Raising a lower bound with T1 and T2 operators, a few at a time: 5 electrons in 4 orbitals of the radical N#C[As]C#N

The radical C₂AsN₂ (SMILES N#C[As]C#N, with its heavy atoms numbered from the left). Bond lengths in Å: C4–N5 1.15. We keep 5 electrons in 4 atom-centred combinations of ROHF/def2-SVP orbitals of the doublet, and freeze the other 54. They are 1 = sp(N5), 2 = p(C4), 3 = p(N5), 4 = p(As).

Let a_p and b_p remove an up and a down electron from orbital p, and E_pq = a_p†a_q + b_p†b_q. Then H = Σ h_pq E_pq + ½ Σ (pq|rs) (E_pq E_rs − δ_qr E_ps) is defined by these rounded integrals, with h_pq = h_qp and (pq|rs) = (qp|rs) = (rs|pq). Any others are set to zero. That can drop small repulsion integrals, apart from their mean field, which we add to h. With that and the rounding, this H is only a model of the active space. Energies are in millihartree.
h11 = −2467, h22 = −1688, h33 = −2271, h44 = −1102, h23 = −167, h24 = −71, h34 = 1
(11|11) = 764, (11|22) = 323, (11|33) = 659, (11|44) = 150, (22|22) = 638, (22|33) = 384, (22|44) = 243, (33|33) = 748, (33|44) = 165, (44|44) = 385
(12|12) = 5, (13|13) = 89, (23|23) = 7, (24|24) = 3
(11|23) = −21, (11|24) = −5, (11|34) = 9, (22|23) = −9, (22|24) = −4, (33|23) = −11, (33|24) = −7, (33|34) = 10, (44|23) = −4
(12|13) = −12, (13|14) = 2

E₀ is the lowest energy of this finite-basis H for 5 electrons with total spin 1/2. ⟨H⟩ is linear in the moments γ_pq = ⟨E_pq⟩ and Γ(pq|rs) = ⟨E_pq E_rs⟩ − δ_qr γ_ps, the spin-free one- and two-electron reduced density matrices (RDMs). As H is real, we can take the state to be real, with γ_pq = γ_qp and Γ(pq|rs) = Γ(rs|pq) = Γ(qp|sr). Minimizing ⟨H⟩ over all values of the moments that meet a chosen set of necessary conditions is a semidefinite program, and gives a lower bound (the variational 2-RDM method, or bootstrap).

Our operators are the excitations E_pq, the triplet excitations M_pq = √6 b_p†a_q, the singlet pairs S_pq = b_q a_p + b_p a_q, the triplet pairs T_pq = √6 a_q a_p, the hole pairs S† and T†, and c_p = √2 a_p and c†. The square roots only clear fractions. Averaging a state over all directions of its spin leaves γ and Γ unchanged, so we always do so, for trial states too. Then γ and Γ determine the averages of our operators' products, through ⟨a_p†a_q⟩ = γ_pq/2, ⟨a_p†b_r†b_s a_q⟩ = [2Γ(pq|rs) + Γ(ps|rq)]/6 and ⟨a_p†a_r†a_s a_q⟩ = [Γ(pq|rs) − Γ(ps|rq)]/6, and the same with a and b exchanged.

The N-representability conditions that we impose are:
- Sum rules, two for the number of electrons and one for the total spin: Σ γ_pp = 5, Σ_r Γ(pq|rr) = 4γ_pq and Σ Γ(pq|qp) = −4.
- The square O†O has ⟨O†O⟩ ≥ 0 for every real combination O of the operators in a chosen basis, so that their moment matrix ⟨A†B⟩ is positive semidefinite. It has a block for each type of operator, and the constant 1 counts as type E. Complete blocks give the P (S, T), Q (S†, T†) and G (E, M) conditions.

For a cubic operator O, the three-body terms cancel in the anticommutator {O†, O} = O†O + OO†, which we take as its square. So ⟨{O†, O}⟩ ≥ 0 is one more condition on the same moments (Erdahl). Cubic operators in the basis get blocks of their own, with entries ⟨{A†, B}⟩. The blocks Ec and Ma hold the products E_pq c_r (spin 1/2) and M_pq a_r (spin 3/2), and if complete they give the T2 condition. Sc and Ta hold S_pq c_r (spin 1/2) and T_pq a_r (spin 3/2), and give T1. Not all are independent, as S_pq c_r + S_qr c_p + S_rp c_q = 0.

This H is small enough to diagonalize, so we do that first. To make a trial state, we take the main kets of the exact lowest state, and optimize and round their amplitudes. This trial state, which we don't normalize, gives an upper bound. In its kets, pq creates the singlet pair a_p†b_q† + a_q†b_p†, pp creates a_p†b_p†, and a lone p creates a_p†.
ψ = 200|11 23 4⟩ + 152|11 33 4⟩ + 147|11 22 4⟩ − 51|11 44 3⟩ − 50|11 22 3⟩ + 38|11 33 2⟩ − 32|11 44 2⟩ − 26|11 24 3⟩ − 15|22 33 4⟩ + 4|33 44 2⟩
Its energy is U ≈ −6581.951, and its correlation energy, counted from the determinant of its most occupied natural orbitals, is 30. The orbitals hold 2.00, 0.99, 1.01 and 1.00 electrons. By the gap we mean U minus the lower bound, and by a gain or loss a rise or fall of the lower bound. We also use E₀ to judge our progress and decide when to stop.

We start with every linear and quadratic operator in the basis. The bound is then −6582.804.

At each step we look for single operators or small groups that would rule out the current minimizer, and shortlist them, mainly by cheap estimates that use ψ. We try each candidate by solving again, and keep the one that raises the bound most per operator. Those that we show or work through are picked afterwards: the winner, and a sample that favours large gains and violations. Choices are made before rounding, and ties or very near ties are broken arbitrarily. Gains, losses and computed bounds follow from the rounded gaps, so a very small gain or loss shows as zero. Moments, matrix entries, weights and other diagnostics are each rounded from unrounded values, so they can disagree in the last digits, or show as zero when small. Numbers are computed in floating point unless they are called proved. Proved bounds are rounded outwards, and the windows between them come from the printed numbers, as do percentages. By the minimizer we mean the optimal moments, taken near their analytic centre if they aren't unique.

In tables, O combines the new operators, and perhaps some already in the basis, so that its square has a negative average at the minimizer.

Steps 1 to 3, showing only what we keep:
step | gap | add | O | ⟨{O†, O}⟩ | in ψ | gain
1 | 0.853 | S24c3, S34c2, S44c2 | S44c2 − 0.8 S24c3 + 0.8 S34c2 | −0.047 | 0.0082 | 0.358
2 | 0.495 | S33c4, S44c3 | S34c2 + S44c3 − 0.6 S24c3 + 0.4 S33c4 | −0.042 | 0.016 | 0.148
3 | 0.347 | S22c4 | S44c2 + 0.8 S44c3 + 0.7 S22c4 − 0.45 S33c4 − 0.3 S24c3 | −0.018 | 0.0027 | 0.060

The dual solution is a certificate: it writes ⟨H⟩ as the bound plus nonnegative terms, such as weighted squares. A term's slack is its value in ψ, so the slacks add up to the gap and show where the bound, or ψ, falls short. In a tight certificate, an operator's square can therefore have a large weight only if the operator nearly annihilates ψ. A certificate's split into squares isn't unique, so squares that we quote in different places can come from different splits. If a square averages to −v at the minimizer, forcing it up to zero should raise the bound by about kv²/2, where k is its stiffness. A new operator often gains more than that, since it allows other squares too. One extra solve gives the stiffness of every square: 1/k = gᵀ(∇²Φ)⁻¹g, where g is the gradient of that average with respect to the independent moments, and Φ = −μ Σ log det is the interior-point solver's barrier, summed over the blocks and scalar inequalities, at the central path's point with μ = gap/200.

Step 4. The gap is 0.287. We try 14 candidates, and show 8.
Slack in each block or other part of the certificate, leaving out any that rounds to zero: E 0.023, M 0.127, S 0.001, S† 0.049, Sc 0.087.
Terms with most slack, taking at most one from each block: the square of M32 − 0.71 M33 − 0.69 M23 − 0.63 M11 + … with weight 44 has 0.10; the square of S34c2 − 0.69 S24c3 − 0.59 S22c4 + 0.45 S33c4 + … with weight 5.2 has 0.07; the square of S14† + 0.69 S13† + 0.23 S12† with weight 25 has 0.034.
(a) The minimizer has Γ(23|24) = 0.1067 (0.1046 in ψ; coefficient 0 in ⟨H⟩) and Γ(34|43) = −0.617 (−0.606 in ψ; coefficient 0 in ⟨H⟩). For A = M32a3, B = M23a4 and C = M42a4,
⟨{A†, A}⟩ = 3γ33 − Γ(22|33) − 2Γ(23|32) − 3Γ(33|33) = 0.1378
⟨{A†, B}⟩ = 3Γ(23|24) = 0.320, ⟨{B†, B}⟩ = 3γ22 − 2Γ(22|33) − 2Γ(22|44) − Γ(23|32) − Γ(24|42) + Γ(33|44) − Γ(34|43) = 1.032
⟨{A†, C}⟩ = −Γ(33|44) − 2Γ(34|43) = 0.237, ⟨{B†, C}⟩ = −3Γ(23|24) = −0.320, ⟨{C†, C}⟩ = 3γ44 − Γ(22|44) − 2Γ(24|42) − 3Γ(44|44) = 2.57
So O = A − 0.35B − 0.14C has ⟨{O†, O}⟩ = −0.0071, against 0.0010 in ψ.
Adding M23a4, M32a3 and M42a4 would give the enlarged matrix the lowest eigenvalue −0.0064, whose eigenvector's square has stiffness 6800, which suggests a gain of 0.14. They gain 0.082, though none of them helps alone.
(b) The minimizer has γ11 = 1.9960, Γ(11|11) = 1.9960, Γ(11|44) = 1.9931 and Γ(14|41) = −0.9981. For O = E14c1 + 0.5 E11c4,
⟨{O†, O}⟩ = [2γ11 − Γ(11|11) + Γ(11|44) + 2Γ(14|41)] + 0.25[2γ11 + 2Γ(11|11)] − [γ11 + Γ(11|11)] = 1.9929 + 1.9960 − 3.9920 = −0.0031, against 0 in ψ.
Adding E11c4 and E14c1 would give eigenvalue −0.0024 and stiffness 67000, so we expect 0.19. They gain 0.046, though neither helps alone.
Gains from other candidates: S11c2, S22c3 and S33c2 → 0.045; S11c3, S22c3 and S33c2 → 0.019; S11c3 and S33c2 → 0.010; S11c4 → 0.003; S22c3 → 0.007; S33c2 → 0.009.
We keep M23a4, M32a3 and M42a4.

Step 5. The gap is 0.205. We try 22 candidates, and show 7.
Terms with most slack: the square of M32 − 0.66 M23 − 0.62 M33 + 0.54 M22 + … with weight 34 has 0.06; the square of E33 − 0.99 E22 − 0.74 E32 − 0.72 E44 + … with weight 54 has 0.029.
The minimizer has Γ(34|43) = −0.616 (−0.606 in ψ; coefficient 0 in ⟨H⟩) and Γ(24|42) = −0.340 (−0.354 in ψ; coefficient 3 in ⟨H⟩, counting every term with this moment). For A = M32a3, B = M23a4, C = M42a4 and D = M22a4,
⟨{A†, A}⟩ = 3γ33 − Γ(22|33) − 2Γ(23|32) − 3Γ(33|33) = 0.141389
⟨{A†, B}⟩ = 3Γ(23|24) = 0.31518, ⟨{B†, B}⟩ = 3γ22 − 2Γ(22|33) − 2Γ(22|44) − Γ(23|32) − Γ(24|42) + Γ(33|44) − Γ(34|43) = 1.02921
⟨{A†, C}⟩ = −Γ(33|44) − 2Γ(34|43) = 0.23631, ⟨{B†, C}⟩ = −3Γ(23|24) = −0.3152, ⟨{C†, C}⟩ = 3γ44 − Γ(22|44) − 2Γ(24|42) − 3Γ(44|44) = 2.5654
⟨{A†, D}⟩ = −2Γ(23|34) − Γ(24|33) = −0.0064, ⟨{B†, D}⟩ = −3Γ(22|23) + Γ(23|44) − Γ(24|43) = 0.019, ⟨{C†, D}⟩ = 3γ24 − 3Γ(22|24) − 3Γ(24|44) = 0.014, ⟨{D†, D}⟩ = 3γ22 − 3Γ(22|22) − Γ(22|44) − 2Γ(24|42) = 1.69
So O = A − 0.35B − 0.135C + 0.01D has ⟨{O†, O}⟩ = −0.00012, against 0.00058 in ψ.
Adding M22a4 would give eigenvalue −0.00012 and stiffness 260000, so we expect 0.002. It gains 0.002.
Other candidates:
add | lowest eigenvector of the enlarged matrix | eigenvalue −v | eigenvector's square in ψ | k | kv²/2 | gain
E11c4, E14c1 | 0.9 E14c1 + 0.4 E11c4 | −0.0023 | <0.00001 | 47000 | 0.12 | 0.026
M11a2 | 0.7 M11a2 − 0.7 M32a3 + 0.2 M23a4 + 0.09 M42a4 | −0.00029 | 0.00030 | 190000 | 0.008 | 0.008
S11c2, S22c3, S33c2 | 0.7 S22c3 + 0.5 S33c2 − 0.5 S44c2 + 0.3 S24c3 + … | −0.0035 | 0.0010 | 5400 | 0.033 | 0.043
S11c3, S33c2 | 0.7 S44c2 − 0.5 S33c2 − 0.4 S24c3 + 0.3 S44c3 + … | −0.0019 | 0.0015 | 8200 | 0.015 | 0.025
S22c1, S24c1, S33c1 | 0.7 S22c1 − 0.6 S33c1 − 0.3 S24c1 | −0.0018 | 0.00070 | 14000 | 0.023 | 0.017
S22c1, S24c1, S44c1 | 0.9 S44c1 − 0.4 S24c1 + 0.05 S22c1 | −0.0021 | 0.00008 | 11000 | 0.024 | 0.020
We keep S11c2, S22c3 and S33c2.

Step 6. The gap is 0.162. We try 16 candidates, and show 7.
Slack by part: E 0.024, M 0.051, S 0.005, S† 0.020, Ma 0.012, Sc 0.050.
The minimizer has Γ(34|43) = −0.614 (−0.606 in ψ; coefficient 0 in ⟨H⟩). For A = M11a2, B = M32a3, C = M23a4 and D = M42a4,
⟨{A†, A}⟩ = 3γ11 − 3Γ(11|11) − Γ(11|22) − 2Γ(12|21) = −0.00001
⟨{A†, B}⟩ = Γ(11|33) + 2Γ(13|31) = −0.00004, ⟨{B†, B}⟩ = 3γ33 − Γ(22|33) − 2Γ(23|32) − 3Γ(33|33) = 0.13868
⟨{A†, C}⟩ = 0, ⟨{B†, C}⟩ = 3Γ(23|24) = 0.31368, ⟨{C†, C}⟩ = 3γ22 − 2Γ(22|33) − 2Γ(22|44) − Γ(23|32) − Γ(24|42) + Γ(33|44) − Γ(34|43) = 1.0303
⟨{A†, D}⟩ = Γ(11|44) + 2Γ(14|41) = −0.0026, ⟨{B†, D}⟩ = −Γ(33|44) − 2Γ(34|43) = 0.2316, ⟨{C†, D}⟩ = −3Γ(23|24) = −0.3137, ⟨{D†, D}⟩ = 3γ44 − Γ(22|44) − 2Γ(24|42) − 3Γ(44|44) = 2.574
So O = A − 0.9B + 0.32C + 0.12D has ⟨{O†, O}⟩ = −0.00046, against 0.00056 in ψ.
Adding M11a2 would give eigenvalue −0.00029 and stiffness 300000, so we expect 0.013. It gains 0.011.
Other candidates:
add | eigenvector | −v | in ψ | k | kv²/2 | gain
E11c4, E14c1 | 0.9 E14c1 + 0.4 E11c4 | −0.0020 | <0.00001 | 28000 | 0.056 | 0.025
M11a3 | 0.7 M32a3 − 0.6 M11a3 − 0.3 M23a4 − 0.1 M42a4 | −0.000072 | 0.00026 | 560000 | 0.001 | 0.002
M22a4, M33a4, M43a4 | 0.9 M32a3 − 0.3 M23a4 + 0.2 M22a4 + 0.1 M33a4 + … | −0.00037 | 0.00069 | 230000 | 0.016 | 0.010
S11c4 | 0.5 S33c4 − 0.5 S44c2 + 0.5 S34c2 + 0.01 S11c4 + … | −0.00035 | 0.0029 | 9200 | 0.001 | 0.002
S22c1, S24c1, S33c1 | 0.7 S22c1 − 0.6 S33c1 − 0.3 S24c1 | −0.0015 | 0.00070 | 18000 | 0.020 | 0.012
S22c1, S24c1, S44c1 | 0.9 S44c1 − 0.4 S24c1 + 0.05 S22c1 | −0.00086 | 0.000068 | 28000 | 0.010 | 0.009
We keep E11c4 and E14c1. To see why E14c1 and E11c4 go together, note that E14c1|11 23 4⟩ = −0.5 E11c4|11 23 4⟩. So this ket of ψ is annihilated by E14c1 + 0.5 E11c4. Its square averages to 0 in ψ, against 2.0 for E14c1 alone. The new certificate has E11c4 in the square of E14c1 + 0.5 E11c4, with weight 13.

Step 7. The gap is 0.137. We try 18 candidates, and show 6.
Terms with most slack: the square of M32 − 0.74 M23 + 0.65 M22 − 0.57 M33 + … with weight 28 has 0.042; the square of S44c2 − 0.57 S24c3 − 0.36 S33c2 + 0.29 S34c2 + … with weight 15 has 0.034.
The minimizer has Γ(34|43) = −0.614 (−0.606 in ψ; coefficient 0 in ⟨H⟩) and Γ(24|42) = −0.346 (−0.354 in ψ; coefficient 3 in ⟨H⟩). For A = M32a3, B = M23a4, C = M42a4 and D = M22a3,
⟨{A†, A}⟩ = 3γ33 − Γ(22|33) − 2Γ(23|32) − 3Γ(33|33) = 0.138226
⟨{A†, B}⟩ = 3Γ(23|24) = 0.313642, ⟨{B†, B}⟩ = 3γ22 − 2Γ(22|33) − 2Γ(22|44) − Γ(23|32) − Γ(24|42) + Γ(33|44) − Γ(34|43) = 1.03172
⟨{A†, C}⟩ = −Γ(33|44) − 2Γ(34|43) = 0.23091, ⟨{B†, C}⟩ = −3Γ(23|24) = −0.31364, ⟨{C†, C}⟩ = 3γ44 − Γ(22|44) − 2Γ(24|42) − 3Γ(44|44) = 2.5778
⟨{A†, D}⟩ = 3γ23 − 3Γ(22|23) − 3Γ(23|33) = −0.0031, ⟨{B†, D}⟩ = 3Γ(22|24) + Γ(23|34) − Γ(24|33) = −0.0166, ⟨{C†, D}⟩ = −Γ(23|44) − 2Γ(24|43) = −0.0009, ⟨{D†, D}⟩ = 3γ22 − 3Γ(22|22) − Γ(22|33) − 2Γ(23|32) = 0.084
So O = A − 0.344B − 0.13C − 0.03D has ⟨{O†, O}⟩ = −0.000082, against 0.00033 in ψ.
Adding M22a3 would give eigenvalue −0.000079 and stiffness 430000, so we expect 0.001. It gains 0.001.
Other candidates:
add | eigenvector | −v | in ψ | k | kv²/2 | gain
M22a4 | 0.9 M32a3 − 0.3 M23a4 − 0.1 M42a4 + 0.008 M22a4 | −0.00010 | 0.00033 | 390000 | 0.002 | 0.002
M32a4, M42a3 | 0.9 M32a3 + 0.2 M32a4 − 0.2 M42a3 − 0.1 M42a4 + … | −0.00034 | 0.00061 | 47000 | 0.003 | 0.004
S11c3 | 0.5 S24c3 − 0.5 S34c2 − 0.4 S44c3 + 0.05 S11c3 + … | −0.00074 | 0.0018 | 17000 | 0.005 | 0.008
S11c4 | 0.5 S34c2 + 0.5 S33c4 + 0.4 S44c3 + 0.012 S11c4 + … | −0.00049 | 0.0023 | 12000 | 0.001 | 0.001
S22c1, S24c1, S33c1 | 0.7 S22c1 − 0.6 S33c1 − 0.3 S24c1 | −0.0015 | 0.00070 | 15000 | 0.017 | 0.010
We keep S11c3, which takes three electrons from sp(N5) and p(N5).

Step 8. The gap is 0.129. We try 19 candidates, and show 9.
The minimizer has Γ(13|41) = 0.0027 (0.0044 in ψ; coefficient 4 in ⟨H⟩). For A = E13c1, B = E14c1, C = E11c3 and D = E11c4,
⟨{A†, A}⟩ = 2γ11 − Γ(11|11) + Γ(11|33) + 2Γ(13|31) = 1.99640
⟨{A†, B}⟩ = Γ(11|34) + 2Γ(13|41) = −0.000071, ⟨{B†, B}⟩ = 2γ11 − Γ(11|11) + Γ(11|44) + 2Γ(14|41) = 1.99643
⟨{A†, C}⟩ = −γ11 − Γ(11|11) = −3.99286, ⟨{B†, C}⟩ = 0, ⟨{C†, C}⟩ = 2γ11 + 2Γ(11|11) = 7.98573
⟨{A†, D}⟩ = 0, ⟨{B†, D}⟩ = −γ11 − Γ(11|11) = −3.99286, ⟨{C†, D}⟩ = 0, ⟨{D†, D}⟩ = 2γ11 + 2Γ(11|11) = 7.98573
So O = A + 0.8B + 0.5C + 0.4D has ⟨{O†, O}⟩ = −0.00014, against 0 in ψ.
Adding E11c3 and E13c1 would give eigenvalue −0.000069 and stiffness 220000, so we expect 0.001. They gain 0.001.
Other candidates:
add | eigenvector | −v | in ψ | k | kv²/2 | gain
M22a3 | 0.9 M32a3 − 0.3 M23a4 − 0.1 M42a4 − 0.03 M22a3 | −0.000071 | 0.00031 | 510000 | 0.001 | 0.002
M22a4 | 0.9 M32a3 − 0.3 M23a4 − 0.1 M42a4 + 0.008 M22a4 | −0.00010 | 0.00031 | 420000 | 0.002 | 0.002
M22a4, M42a3 | 0.9 M32a3 − 0.3 M23a4 − 0.1 M42a4 − 0.06 M42a3 + … | −0.00016 | 0.00024 | 300000 | 0.004 | 0.003
M32a4, M42a3 | 0.9 M32a3 + 0.2 M32a4 − 0.2 M42a3 − 0.1 M42a4 + … | −0.00047 | 0.00063 | 45000 | 0.005 | 0.007
M42a3 | 0.9 M32a3 − 0.3 M23a4 − 0.1 M42a4 − 0.06 M42a3 | −0.000066 | 0.00031 | 490000 | 0.001 | 0.001
S11c4 | 0.5 S33c2 − 0.5 S22c3 − 0.5 S44c2 + 0.03 S11c4 + … | −0.0017 | 0.0015 | 8800 | 0.013 | 0.023
S22c1, S24c1, S33c1 | 0.7 S22c1 − 0.6 S33c1 − 0.3 S24c1 | −0.0017 | 0.00070 | 12000 | 0.017 | 0.009
S22c1, S24c1, S44c1 | 0.9 S44c1 − 0.4 S24c1 + 0.05 S22c1 | −0.00064 | 0.000072 | 42000 | 0.009 | 0.008
We keep S11c4, which takes three electrons from sp(N5) and p(As).

Step 9. The gap is 0.106. We try 19 candidates, and show 9.
Slack by part: E 0.007, M 0.038, S 0.009, S† 0.004, Ma 0.013, Sc 0.035.
add | eigenvector | −v | in ψ | k | kv²/2 | gain
M11a3 | 0.7 M32a3 − 0.7 M11a3 − 0.2 M23a4 − 0.09 M42a4 | −0.00016 | 0.00023 | 220000 | 0.003 | 0.002
M11a3, M11a4, M22a3 | 0.6 M32a3 − 0.6 M11a3 + 0.5 M11a4 − 0.2 M23a4 + … | −0.00032 | 0.00014 | 84000 | 0.004 | 0.005
M22a3 | 0.9 M32a3 − 0.3 M23a4 − 0.1 M42a4 − 0.04 M22a3 | −0.00011 | 0.00034 | 480000 | 0.003 | 0.003
M22a3, M22a4, M33a4, M43a4 | 0.7 M32a3 − 0.6 M22a3 + 0.3 M33a4 + 0.3 M22a4 + … | −0.00055 | 0.00045 | 86000 | 0.013 | 0.012
M22a4 | 0.9 M32a3 − 0.3 M23a4 − 0.1 M42a4 + 0.008 M22a4 | −0.00012 | 0.00034 | 410000 | 0.003 | 0.003
M33a4 | 0.9 M32a3 − 0.3 M23a4 − 0.1 M42a4 − 0.006 M33a4 | −0.000094 | 0.00035 | 550000 | 0.002 | 0.002
S22c1, S23c1, S24c1, S34c1, S44c1 | 0.6 S22c1 + 0.5 S44c1 − 0.4 S24c1 − 0.4 S23c1 + … | −0.0015 | 0.00002 | 40000 | 0.045 | 0.033
S22c1, S23c1, S24c1, S44c1 | 0.7 S44c1 + 0.5 S22c1 − 0.4 S24c1 − 0.3 S23c1 | −0.0013 | 0.00017 | 40000 | 0.034 | 0.022
S23c1, S24c1, S44c1 | 0.9 S44c1 − 0.4 S24c1 + 0.03 S23c1 | −0.00028 | 0.000063 | 33000 | 0.001 | 0.001
We keep S22c1, S23c1, S24c1, S34c1 and S44c1. Note that S22c1|11 22 4⟩ = S23c1|11 23 4⟩. These kets have amplitudes 147 and 200 in ψ, so they cancel in S22c1 − 0.73 S23c1. Its square averages to 0.095 in ψ, against 1.3 for S22c1 alone. The new certificate has S23c1 in the square of S22c1 − 0.66 S23c1 − 0.57 S24c1 + 0.11 S34c1 + …, with weight 17, and its cross terms with S23c1 supply −4.7 of the coefficient −14 of Γ(24|33) in ⟨H⟩.

Step 10. The gap is 0.073. We try 15 candidates, and show 6.
Slack by part: E 0.003, M 0.027, S† 0.005, Ma 0.015, Sc 0.023.
Terms with most slack: the square of M32 − 0.9 M23 + 0.74 M22 − 0.6 M33 + … with weight 16 has 0.025; the square of S33c2 − 0.54 S44c2 + 0.44 S24c3 − 0.27 S44c3 + … with weight 26 has 0.019; the square of M32a3 − 0.34 M23a4 − 0.13 M42a4 with weight 33 has 0.014.
add | eigenvector | −v | in ψ | k | kv²/2 | gain
M11a3 | 0.8 M32a3 − 0.6 M11a3 − 0.3 M23a4 − 0.1 M42a4 | −0.00010 | 0.00025 | 330000 | 0.002 | 0.002
M11a4 | 0.9 M32a3 + 0.4 M11a4 − 0.3 M23a4 − 0.1 M42a4 | −0.000019 | 0.00033 | 1700000 | <0.001 | 0.001
M22a3 | 0.9 M32a3 − 0.3 M23a4 − 0.1 M42a4 − 0.05 M22a3 | −0.00018 | 0.00033 | 350000 | 0.006 | 0.006
M22a4 | 0.9 M32a3 − 0.3 M23a4 − 0.1 M42a4 + 0.009 M22a4 | −0.00014 | 0.00032 | 380000 | 0.004 | 0.005
M43a4 | 0.9 M32a3 − 0.3 M23a4 − 0.1 M42a4 − 0.002 M43a4 | −0.000015 | 0.00038 | 3400000 | <0.001 | 0.001
S33c1 | 0.6 S33c1 − 0.5 S23c1 + 0.4 S44c1 − 0.3 S24c1 + … | −0.00056 | 0.000017 | 23000 | 0.004 | 0.009
We keep S33c1, which takes three electrons from sp(N5) and p(N5). Note that S33c1|11 33 4⟩ = S23c1|11 23 4⟩. These kets have amplitudes 152 and 200 in ψ, so they cancel in S33c1 − 0.76 S23c1. Its square averages to 0.037 in ψ, against 1.4 for S33c1 alone. The new certificate has S33c1 in the square of S33c1 − 0.61 S23c1 + 0.24 S34c1 − 0.18 S22c1 + …, with weight 25.

Step 11. The gap is 0.064. We try 12 candidates, and show 6.
The minimizer has Γ(34|43) = −0.613 (−0.606 in ψ; coefficient 0 in ⟨H⟩) and Γ(24|42) = −0.347 (−0.354 in ψ; coefficient 3 in ⟨H⟩). For A = M32a3, B = M23a4, C = M42a4 and D = M22a3,
⟨{A†, A}⟩ = 3γ33 − Γ(22|33) − 2Γ(23|32) − 3Γ(33|33) = 0.13718
⟨{A†, B}⟩ = 3Γ(23|24) = 0.31338, ⟨{B†, B}⟩ = 3γ22 − 2Γ(22|33) − 2Γ(22|44) − Γ(23|32) − Γ(24|42) + Γ(33|44) − Γ(34|43) = 1.0326
⟨{A†, C}⟩ = −Γ(33|44) − 2Γ(34|43) = 0.22834, ⟨{B†, C}⟩ = −3Γ(23|24) = −0.3134, ⟨{C†, C}⟩ = 3γ44 − Γ(22|44) − 2Γ(24|42) − 3Γ(44|44) = 2.5817
⟨{A†, D}⟩ = 3γ23 − 3Γ(22|23) − 3Γ(23|33) = −0.0038, ⟨{B†, D}⟩ = 3Γ(22|24) + Γ(23|34) − Γ(24|33) = −0.0212, ⟨{C†, D}⟩ = −Γ(23|44) − 2Γ(24|43) = −0.0027, ⟨{D†, D}⟩ = 3γ22 − 3Γ(22|22) − Γ(22|33) − 2Γ(23|32) = 0.083
So O = A − 0.34B − 0.13C − 0.05D has ⟨{O†, O}⟩ = −0.00016, against 0.00037 in ψ.
Adding M22a3 would give eigenvalue −0.00015 and stiffness 400000, so we expect 0.005. It gains 0.005.
Gains from other candidates: M11a3 → 0.001; M22a4 → 0.004; M33a4 → 0.004; M33a4 and M42a3 → 0.006; M43a4 → 0.000.
We keep M22a3, which takes two electrons from p(C4) and p(N5) and puts one into p(C4). The new certificate has M22a3 in the square of M32a3 − 0.34 M23a4 − 0.13 M42a4 − 0.04 M22a3, with weight 35.

Step 12. The gap is 0.059. We try 11 candidates, and show 5.
add | eigenvector | −v | in ψ | k | kv²/2 | gain
E23c3, E23c4, E24c3, E24c4 | 0.9 E14c1 + 0.4 E11c4 − 0.08 E24c4 + 0.03 E24c3 + … | −0.000010 | 0.0000073 | 670000 | <0.001 | 0.000
M22a4, M32a4, M33a4, M42a3, M43a4 | 0.6 M22a3 − 0.6 M32a3 − 0.4 M33a4 − 0.3 M22a4 + … | −0.00044 | 0.00027 | 47000 | 0.005 | 0.013
M22a4, M33a4, M43a4 | 0.7 M22a3 − 0.5 M32a3 − 0.4 M33a4 − 0.3 M22a4 + … | −0.00037 | 0.00044 | 51000 | 0.003 | 0.005
M32a4 | 0.9 M32a3 − 0.4 M23a4 − 0.1 M42a4 − 0.04 M32a4 + … | −0.000022 | 0.00022 | 1100000 | <0.001 | 0.000
M42a3 | 0.9 M32a3 − 0.3 M23a4 − 0.1 M42a4 − 0.06 M42a3 + … | −0.000074 | 0.00021 | 840000 | 0.002 | 0.002
We keep M22a4, M32a4, M33a4, M42a3 and M43a4.

With 28 operators added, the bound is −6581.997 and the gap is 0.046. We stop here, because little is left to gain in this way.

To judge what completing one block would gain, we can add up kv²/2 over the negative eigenvectors that it would have at the last minimizer:
block | lowest eigenvalue | Σ kv²/2 | gain
Ec | −0.00084 | 0.031 | 0.042
Ma | −0.000051 | <0.001 | 0.000
Sc | 0 | 0 | 0.000
Ta | 0.0039 | 0 | 0.000
Completing every cubic block would leave a gap of 0.004.

A cheaper search takes the candidate with the highest score per operator at each step, without trying the others. Let −v be the lowest eigenvalue that the candidate's block would have at the minimizer, and s the average in ψ of that eigenvector's square. To offset the factors √6, we divide the violations in blocks Ma and Ta by 1.5 before comparing them. From the same start, each score picks up to 14 operators, and stops sooner if it finds no candidate that fits. These are its picks, and the gap after each:
By the violation v: S22c4, S24c3, S33c4 and S34c2 → 0.678; S44c2 → 0.401; S44c3 → 0.287; S11c2, S22c3 and S33c2 → 0.242; S11c3 and S11c4 → 0.186; E11c4 and E14c1 → 0.149.
By the relative violation v/(v + s): M11a2 and M11a3 → 0.853; E11c2 and E12c1 → 0.852; M42a4 → 0.852; M42a3 → 0.851; S24c3 and S44c2 → 0.669; S23c4 → 0.495; M23a4 and M32a3 → 0.266; S22c4 and S44c3 → 0.225; S33c4 → 0.196.
By their product v²/(v + s): S22c4, S24c3, S33c4 and S34c2 → 0.678; S44c2 → 0.401; S44c3 → 0.287; M23a4, M32a3 and M42a4 → 0.205; E11c4 and E14c1 → 0.179; S11c2, S22c3 and S33c2 → 0.137.
By the estimate kv²/2, capped at gap × v/(v + s): M23a4, M32a3 and M42a3 → 0.540; M42a4 → 0.381; S24c3 and S44c2 → 0.313; S22c4 and S44c3 → 0.240; E11c4 and E14c1 → 0.225; S23c4 → 0.206; S33c4 → 0.179; S33c2 → 0.164; S11c3 → 0.149.
The search above left 0.137 after 14 operators.

The sum-of-squares certificate for the conditions that we chose, rounded to rational numbers and verified in exact arithmetic, proves E₀ ≥ −6581.997. These are some of its main squares:
weight | operator | slack
87 | E22 − 0.92 E33 + 0.7 E32 − 0.67 E23 + … | 0.002
29 | M22a3 − 0.87 M32a3 − 0.56 M33a4 − 0.46 M22a4 + … | 0.017
22 | S22c3 − 0.6 S44c3 + 0.59 S33c2 + 0.25 S44c2 + … | 0.004
19 | S22c1 − 0.81 S23c1 − 0.56 S24c1 + 0.45 S44c1 + … | 0.001
17 | S44c2 − 0.81 S33c2 − 0.57 S24c3 + 0.43 S44c3 + … | 0.017
10 | S33c1 − 0.72 S23c1 + 0.62 S44c1 − 0.29 S24c1 + … | 0.0001
Note that S44c1|11 44 3⟩ = −2 S24c1|11 23 4⟩. These kets have amplitudes −51 and 200 in ψ, so they cancel in S44c1 − 0.51 S24c1. Its square averages to 0.015 in ψ, against 0.20 for S44c1 alone.

With the trial state, we have proved −6581.997 ≤ E₀ ≤ −6581.950, a window of 0.047, or 0.16% of ψ's correlation energy. Our earlier diagonalization gave E₀ ≈ −6581.953, so the lower bound is off by 0.044 and the upper by 0.003.